Ground-state bootstrap of three planar rotors with cosine coupling

The angles φⱼ have period 2π, and nⱼ = −i ∂/∂φⱼ has no cut-off. H = n₁² + n₂² + n₃² + V, with
  V = 4 cos(φ₁ + φ₃) − cos(φ₂ − φ₃) + 2 cos 2φ₃.
Bound the ground energy E₀ on both sides.

Bounds are rounded outwards (lower ones down, upper ones up). Gaps and growth factors come from the printed numbers.

The ground state is invariant under (φ₁, φ₂, φ₃) → (−φ₁, −φ₂, −φ₃) and (φ₁, φ₂, φ₃) → (φ₁ + π, φ₂ + π, φ₃ + π). For an angle θ, write i[H, θ] = 2κm with [θ, m] = i, and V′ = i[m, V]. The stationarity of m sin tθ is the recursion 2κt⟨m cos tθ m⟩ = ⟨V′ sin tθ⟩ − ½κt³⟨cos tθ⟩. For instance, at t = 1:
  θ = φ₁ + φ₃: κ = 2, m = 0.5n₁ + 0.5n₃, V′ = −4 sin(φ₁ + φ₃) − 0.5 sin(φ₂ − φ₃) − 2 sin 2φ₃
    ⟨m cos θ m⟩ = (−8 + ⟨cos(φ₁ + φ₂)⟩ − 4⟨cos(φ₁ + φ₃)⟩ − 4⟨cos(φ₁ − φ₃)⟩ + 8⟨cos(2φ₁ + 2φ₃)⟩ + 4⟨cos(φ₁ + 3φ₃)⟩ − ⟨cos(φ₁ − φ₂ + 2φ₃)⟩)/16
  θ = φ₂ − φ₃: κ = 2, m = 0.5n₂ − 0.5n₃, V′ = 2 sin(φ₁ + φ₃) + sin(φ₂ − φ₃) + 2 sin 2φ₃
    ⟨m cos θ m⟩ = 0.125 − 0.25⟨cos(φ₁ + φ₂)⟩ − 0.25⟨cos(φ₂ + φ₃)⟩ − 0.25⟨cos(φ₂ − φ₃)⟩ + 0.25⟨cos(φ₁ − φ₂ + 2φ₃)⟩ − 0.125⟨cos(2φ₂ − 2φ₃)⟩ + 0.25⟨cos(φ₂ − 3φ₃)⟩
  θ = 2φ₃: κ = 4, m = 0.5n₃, V′ = −2 sin(φ₁ + φ₃) − 0.5 sin(φ₂ − φ₃) − 2 sin 2φ₃
    ⟨m cos θ m⟩ = (−4 − 4⟨cos(φ₁ − φ₃)⟩ + ⟨cos(φ₂ + φ₃)⟩ − 8⟨cos 2φ₃⟩ + 4⟨cos(φ₁ + 3φ₃)⟩ − ⟨cos(φ₂ − 3φ₃)⟩ + 4⟨cos 4φ₃⟩)/32

For a real periodic F, H is the local energy ε = (H exp F)/exp F plus a positive form in the operators ∂ⱼ − ∂ⱼF. Take
  F = −0.7 cos(φ₁ + φ₃) + 0.2 cos(φ₂ − φ₃) − 0.3 cos 2φ₃
  ∂₁F = 0.7 sin(φ₁ + φ₃)
  ∂₂F = −0.2 sin(φ₂ − φ₃)
  ∂₃F = 0.7 sin(φ₁ + φ₃) + 0.2 sin(φ₂ − φ₃) + 0.6 sin 2φ₃
  ε = −0.71 + 0.14 cos(φ₁ + φ₂) + 2.6 cos(φ₁ + φ₃) − 0.42 cos(φ₁ − φ₃) + 0.12 cos(φ₂ + φ₃) − 0.6 cos(φ₂ − φ₃) + 0.8 cos 2φ₃ + 0.49 cos(2φ₁ + 2φ₃) + 0.42 cos(φ₁ + 3φ₃) − 0.14 cos(φ₁ − φ₂ + 2φ₃) + 0.04 cos(2φ₂ − 2φ₃) − 0.12 cos(φ₂ − 3φ₃) + 0.18 cos 4φ₃
A sum of squares proves ε ≥ −4.3, so E₀ ≥ −4.3. With more harmonics,
  F = −1.06 cos(φ₁ + φ₃) + 0.25 cos(φ₁ − φ₃) + 0.26 cos(φ₂ − φ₃) − 0.25 cos 2φ₃ − 0.05 cos(2φ₁ + 2φ₃) − 0.02 cos(φ₁ + 3φ₃)
  ε = −1.3907 − 0.05 cos 2φ₁ + 0.2756 cos(φ₁ + φ₂) + 1.763 cos(φ₁ + φ₃) − 0.038 cos(φ₁ − φ₃) − 0.065 cos(φ₁ − φ₂) + 0.13 cos(φ₂ + φ₃) − 0.48 cos(φ₂ − φ₃) + 0.9152 cos 2φ₃ + 0.026 cos(2φ₁ + φ₂ + φ₃) + 0.7336 cos(2φ₁ + 2φ₃) + 0.0625 cos(2φ₁ − 2φ₃) + 0.0156 cos(φ₁ + φ₂ + 2φ₃) + 0.065 cos(φ₁ + φ₂ − 2φ₃) + 0.33 cos(φ₁ + 3φ₃) − 0.125 cos(φ₁ − 3φ₃) − 0.2756 cos(φ₁ − φ₂ + 2φ₃) + 0.0676 cos(2φ₂ − 2φ₃) − 0.13 cos(φ₂ − 3φ₃) + 0.115 cos 4φ₃ + 0.212 cos(3φ₁ + 3φ₃) + 0.1348 cos(2φ₁ + 4φ₃) − 0.026 cos(2φ₁ − φ₂ + 3φ₃) + 0.03 cos(φ₁ + 5φ₃) − 0.0156 cos(φ₁ − φ₂ + 4φ₃) + 0.01 cos(4φ₁ + 4φ₃) + 0.008 cos(3φ₁ + 5φ₃) + 0.002 cos(2φ₁ + 6φ₃)
Now ε ≥ −3.69, so E₀ ≥ −3.69.

At level L, an operator O combines products of up to L of V's exponentials, and of up to L − 1 with one nⱼ. Every state has ⟨O†O⟩ ≥ 0, and the ground state is stationary and has ⟨O†[H, O]⟩ ≥ 0 too. The least and greatest ⟨H⟩ that they allow bound E₀, by exactly checked semidefinite duals. The gap is from the lower bound to the best trial energy, relative to the energy gained from V, −E₀ ≈ 3.02.

L | operators | lower, from ⟨O†O⟩ alone | lower | upper | gap | seconds
1 | 10 | −3.61 | −3.42 | none | 0.13 | 0.09
2 | 46 | −3.094 | −3.051 | −0.46 | 0.0099 | 2

Trial states give E₀ ≤ −2.79 (a product state) and E₀ ≤ −3.021 (all |nⱼ| ≤ 9). With constraints left out at level 2:

restriction | lower | distance from the best trial energy grows by
only multiples of one term's angle | −3.069 | ×1.6
⟨O†[H, O]⟩ ≥ 0 only at level 1, stationarity kept | −3.087 | ×2.2
no new operator uses φ₁ + φ₃ | −3.20 | ×6.0
no new operator uses φ₂ − φ₃ | −3.118 | ×3.2
no new operator uses 2φ₃ | −3.19 | ×5.6

The constraints bound other means too. The last two columns are uncertified.

mean of | certified at level 2, with ⟨H⟩ ≤ the trial energy | an optimum of ⟨O†O⟩ ≥ 0 at level 1 | product state
cos(φ₁ + φ₃) | [−0.770, −0.743] | −0.76 | −0.72
cos(φ₂ − φ₃) | [0.44, 0.59] | 0.59 | 0.51
cos 2φ₃ | [−0.567, −0.477] | −0.58 | −0.61
n₁² | [0.486, 0.580] | 0.42 | 0.59
n₁n₂ | [−0.006, 0.050] | 0.013 | 0 within 10⁻⁴
n₃² | [0.81, 0.97] | 0.63 | 1.01

Second-order perturbation theory gives −4.75, which is provably too low. The harmonic approximation min V + ½Σω, with min V ≈ −7 and ω ≈ 1.31, 2.26, 5.40, gives −2.515, which is provably too high.